Band minimum with anisotropic spin–orbit coupling, in a hexagonal lattice with plane group p31m

A spin-½ particle in the infinite plane has H = p² + 0.5 p₁σy − 0.25 p₂σx + V, where p₁ and p₂ are the components of −i∇ along ∇x and across it (on the side of ∇y), and

V = −0.6 C₁ + 0.8 C₂ − 0.5 C₃
C₁ = sin(2x − y) − sin(x − 2y) − sin(x + y)
C₂ = cos 2x + cos 2y + cos(2x − 2y)
C₃ = cos(3x − 2y) + cos(3x − y) + cos(2x − 3y) + cos(2x + y) + cos(x − 3y) + cos(x + 2y)

The coordinates are the phases bᵢ·r of the cell's reciprocal basis, so ∇² = ∂x² + ∂x∂y + ∂y², with energies in units of ħ²b₁²/2m. Reciprocal vectors G = (h, j) have integer entries, and |G|² = h² + hj + j². Bound its least energy E₁ over all Bloch vectors.

Bounds are rounded outwards (lower ones down, upper ones up), and squared distances and the terms in a sum's upper bound are rounded up. Percentages come from the printed numbers.

Term by term V ≥ −(0.6×3 + 0.8×3 + 0.5×6) = −7.2, and subdividing the cell proves V ≥ v = −2.91. First bound E₀, the least energy of p² + V, whose eigenfunction is positive and so fully symmetric.

function | t = p² | mean square
f₁ = 1 | 0 | 1
f₂ = sin(2x − y) − sin(x − 2y) − sin(x + y) | 3 | 3/2
f₃ = cos 2x + cos 2y + cos(2x − 2y) | 4 | 3/2
f₄ = cos(3x − 2y) + cos(3x − y) + cos(2x − 3y) + cos(2x + y) + cos(x − 3y) + cos(x + 2y) | 7 | 3

C₁f₁ = f₂
C₂f₁ = f₃
C₃f₁ = f₄
Vf₁ = −0.6 f₂ + 0.8 f₃ − 0.5 f₄

So f₁ has energy θ = 0, and squared couplings (after normalization) w₂ = 0.6²×(3/2) = 0.54, w₃ = 0.8²×(3/2) = 0.96 and w₄ = 0.5²×3 = 0.75. Orthogonal to f₁, p² + V ≥ t + v ≥ 1 − 2.91 = −1.91. By the Schur complement, any E below −1.91 with Σ w/(t + v − E) ≤ θ − E is a lower bound. At E = −1.911 the sum is 0.54/2.001 + 0.96/3.001 + 0.75/6.001 ≤ 0.2699 + 0.3199 + 0.1250 = 0.7148, and θ − E = 1.911, so E₀ ≥ −1.911. V averages 0.8 in f₃, so f₁ + u f₃ has energy (2.4 u + 7.2 u²)/(1 + 1.5 u²), and u = −0.16 gives E₀ ≤ −0.192. More functions give −0.48156 ≤ E₀ ≤ −0.48155.

Without V the least energy is min [p² − 0.5 |p|] = −0.0625, so E₁ ≥ −2.9725. Multiplying the minimizing spinor plane wave by that eigenfunction gives E₁ ≤ E₀ − 0.0625 ≤ −0.5440. Completing squares, H = (p₁ + 0.25σy)² + (p₂ − 0.125σx)² − 0.078125 + V. A gauge field, even a matrix one, can't bring the kinetic energy below that of the spinor's modulus, so this diamagnetic inequality gives E₁ ≥ E₀ − 0.078125 ≥ −0.5597. Or give a share s of p² to the spin terms and the rest to V, and add the two parts' least energies. These rows include the best of s = 0.1, 0.2, …, 0.9:

s | spin part ≥ | lattice part ≥ | E₁ ≥
0.1 | −0.6250 | −0.5279 | −1.1529
0.3 | −0.2084 | −0.6508 | −0.8592
0.5 | −0.1250 | −0.8380 | −0.9630

V's symmetries that keep the two axes, with the spin turned to match, and time reversal leave 1/4 of the zone, a quadrilateral with corners Γ = (0, 0), M = (1/2, 0), K = (1/3, 1/3) and K′ = (−1/3, 2/3). Keep 374 spinor waves, and use H ≥ p² − 0.5 |p| − 2.91 on the rest, with |p| ≥ |G| − max |k|, in a Schur complement at energy 0.4, to get a lower matrix. Cut the domain into cells, and let μ be the lower matrix's least eigenvalue at k, which is at most the lowest band there. For any point c, μ − |k − c|² is concave in k, so its least value at the corners bounds the whole cell. With rounded entries, eight triangles give E₁ ≥ −0.5620:

corners | μ there | c | squared distance to c | least difference
(−1/6, 1/3), (−1/12, 5/12), K′ | −0.4912, −0.4727, −0.4519 | (−0.21, 0.42) | 0.0057, 0.0157, 0.0457 | −0.4976
(−1/6, 1/3), (1/6, 1/6), (−1/12, 5/12) | −0.4912, −0.5353, −0.4727 | (0.09, 0.21) | 0.0495, 0.0045, 0.0370 | −0.5407
(−1/12, 5/12), (0, 1/2), K′ | −0.4727, −0.4373, −0.4519 | (−0.17, 0.5) | 0.0073, 0.0289, 0.0273 | −0.4800
Γ, (1/6, 1/6), (−1/6, 1/3) | −0.4991, −0.5353, −0.4912 | (0.09, 0.15) | 0.0441, 0.0075, 0.0525 | −0.5437
Γ, M, (1/6, 1/6) | −0.4991, −0.4995, −0.5353 | (0.25, 0) | 0.0625, 0.0625, 0.0209 | −0.5620
(1/6, 1/6), (0, 1/2), (−1/12, 5/12) | −0.5353, −0.4373, −0.4727 | (1/6, 1/6) | 0, 0.0834, 0.0625 | −0.5353
(1/6, 1/6), K, (0, 1/2) | −0.5353, −0.4519, −0.4373 | (1/6, 1/6) | 0, 0.0834, 0.0834 | −0.5353
(1/6, 1/6), M, K | −0.5353, −0.4995, −0.4519 | (0.26, 0.12) | 0.0066, 0.0432, 0.0666 | −0.5427

Ritz's value at about (0.250, 0), found by the bisection below, gives E₁ ≤ −0.547450. The slack is the distance to the best upper bound, as a share of E₀ − E₁ ≈ 0.0659. Now bisect the worst cell repeatedly, each half keeping its parent's bound if that is better. Here the corner values and distances aren't rounded.

method | E₁ ≥ | slack | time
diamagnetic | −0.5597 | 19% | –
sharing, s = 0.3 | −0.8592 | 473% | –
two triangles | −0.5810 | 51% | 0.4 s
eight triangles | −0.5618 | 22% | 2.2 s
30 triangles | −0.547507 | 0.086% | 9.3 s
120 triangles | −0.547451 | 0.0015% | 37 s

So −0.547451 ≤ E₁ ≤ −0.547450. At Γ the band is at least −0.4991, so the minimum isn't there. The spin terms gain between 1.05 and 1.06 times what they do without V. At other couplings:

spin–orbit terms times | E₀ − E₁ | without V | a near-best k
0.5 | [0.0164, 0.0165] | 0.0156 | (0.13, 0)
1 | [0.0658, 0.0660] | 0.0625 | (0.25, 0)
1.5 | [0.1483, 0.1484] | 0.1406 | (0.38, 0)